Ground state of a quantum graph with one independent loop and eight Dirichlet ends

The wires are AB, BC, BD, CE, DG, EF, GH, HI, HJ, IK, JL, KL, CO, DO, EO, GO, IO, JO, KO, LO of length 1. On each, the Hamiltonian is −d²/dx². At an end marked O, ψ = 0. At the vertices A to L, ψ is continuous and its outgoing slopes add up to zero. Bound the lowest level λ₁.

Bounds are rounded outwards (lower ones down, upper ones up), and the tabulated energies are rounded up. Gaps come from the printed bounds.

The total length is 20, and cutting AB or EF would isolate a part from O, so rearrangement onto an interval with one free end gives λ₁ ≥ π²/1600 ≥ 0.00616.

The torsion function w solves −w″ = 1. Its vertex values, named after the vertices, obey Σ(own − neighbour's)/ℓ = Σℓ/2, summed over a vertex's wires, of lengths ℓ:

2A − 2B = 1
−2A + 6B − 2C − 2D = 3
−2B + 6C − 2E = 3
−2B + 6D − 2G = 3
−2C + 6E − 2F = 3
−2E + 2F = 1
−2D + 6G − 2H = 3
−2G + 6H − 2I − 2J = 3
−2H + 6I − 2K = 3
−2H + 6J − 2L = 3
−2I + 6K − 2L = 3
−2J − 2K + 6L = 3

So (A, B, C, D, E, F, G, H, I, J, K, L) = (282, 245, 172, 170, 160, 197, 154, 181, 139, 139, 125, 125)/74.

wire | ℓ | w, with x from the first end | maximum | ∫w | ∫w²
AB | 1 | 141/37 − x²/2 | 141/37 at A | 3.644 | 13.30
BC | 1 | 245/74 − 18x/37 − x²/2 | 3.311 at B | 2.901 | 8.50
BD | 1 | 245/74 − 19x/37 − x²/2 | 3.311 at B | 2.887 | 8.42
CE | 1 | 86/37 + 25x/74 − x²/2 | 2.381 at x = 25/74 | 2.327 | 5.42
DG | 1 | 85/37 + 21x/74 − x²/2 | 2.338 at x = 21/74 | 2.273 | 5.17
EF | 1 | 80/37 + x − x²/2 | 2.662 at F | 2.495 | 6.25
GH | 1 | 77/37 + 32x/37 − x²/2 | 2.455 at x = 32/37 | 2.347 | 5.52
HI | 1 | 181/74 − 5x/74 − x²/2 | 2.446 at H | 2.245 | 5.07
HJ | 1 | 181/74 − 5x/74 − x²/2 | 2.446 at H | 2.245 | 5.07
IK | 1 | 139/74 + 23x/74 − x²/2 | 1.927 at x = 23/74 | 1.867 | 3.49
JL | 1 | 139/74 + 23x/74 − x²/2 | 1.927 at x = 23/74 | 1.867 | 3.49
KL | 1 | 125/74 + x/2 − x²/2 | 1.814 at x = 1/2 | 1.773 | 3.14
CO | 1 | 86/37 − 135x/74 − x²/2 | 86/37 at C | 1.245 | 2.00
DO | 1 | 85/37 − 133x/74 − x²/2 | 85/37 at D | 1.232 | 1.96
EO | 1 | 80/37 − 123x/74 − x²/2 | 80/37 at E | 1.164 | 1.75
GO | 1 | 77/37 − 117x/74 − x²/2 | 77/37 at G | 1.124 | 1.63
IO | 1 | 139/74 − 51x/37 − x²/2 | 1.878 at I | 1.023 | 1.34
JO | 1 | 139/74 − 51x/37 − x²/2 | 1.878 at J | 1.023 | 1.34
KO | 1 | 125/74 − 44x/37 − x²/2 | 1.689 at K | 0.928 | 1.10
LO | 1 | 125/74 − 44x/37 − x²/2 | 1.689 at L | 0.928 | 1.10

For a positive function, the least value of −w″/w is a lower bound (Barta), so λ₁ ≥ 1/max w ≥ 0.2624. As a trial state, w gives λ₁ ≤ ∫w/∫w² ≈ 37.54/85.06, at most 0.4414.

Grounding one more vertex (ψ = 0 there) gives a lowest level of at most λ₂. The new torsion function peaks at 2.328 for A, 2.222 for B, 2.373 for C, 19/8 for D, 3.249 for E, 3.543 for F, 62/19 for G, 3.561 for H, 3.721 for I, 3.721 for J, 3.769 for K and 3.769 for L. With B grounded it has A = 1/2, C = 1, D = 75/73, E = 3/2, F = 2, G = 231/146, H = 162/73, I = 261/146, J = 261/146, K = 120/73, L = 120/73 and peaks on HI and on HJ, so Barta gives λ₂ ≥ 0.450.

With more digits, the energy of w is 37.538/85.061 ≈ 0.44131, and its variance is 20/85.061 − 0.44131² ≈ 0.04037. Temple's bound is 0.44131 − 0.04037/(0.45 − 0.44131), which leaves nothing. Each further step solves −v″ = w and replaces w by v. The table gives its energy and variance, and Temple's bound both with λ₂ ≥ 0.45 and with λ₂ ≥ 0.607, which an exact count of levels proves.

step | upper | variance | lower, with 0.45 | with 0.607 | smaller gap/upper | time so far
1 | 0.4414 | 0.04037 | no bound | 0.1976 | 55% | <1 ms
2 | 0.41465 | 0.003946 | 0.3030 | 0.3941 | 5.0% | 3 ms
3 | 0.404652 | 0.00159 | 0.3695 | 0.3967 | 2.0% | 5 ms
4 | 0.4005 | 0.000661 | 0.3871 | 0.3972 | 0.82% | 8 ms

With the bound on λ₂ at 1.52 times the last energy, this converges slowly. On a wire of length ℓ, a solution of energy k² is fixed by its end values, which allows an exact count. The number of levels below k² is Σ⌊kℓ/π⌋ plus the number of negative Gaussian pivots of the vertex matrix with diagonal Σ cot kℓ and off-diagonals −1/sin kℓ.

Here every kℓ is below π, so only the pivots count.

k | pivots, A to L | count
0.6303 | 1.37, 2.01, 2.68, 1.92, 2.61, 0.268, 1.35, 1.98, 2.66, 1.87, 2.57, 0.066 | 0
0.6304 | 1.37, 2.01, 2.68, 1.92, 2.61, 0.267, 1.34, 1.97, 2.65, 1.85, 2.55, −0.0044 | 1

The count alone gives 0.39727 ≤ λ₁ ≤ 0.39741.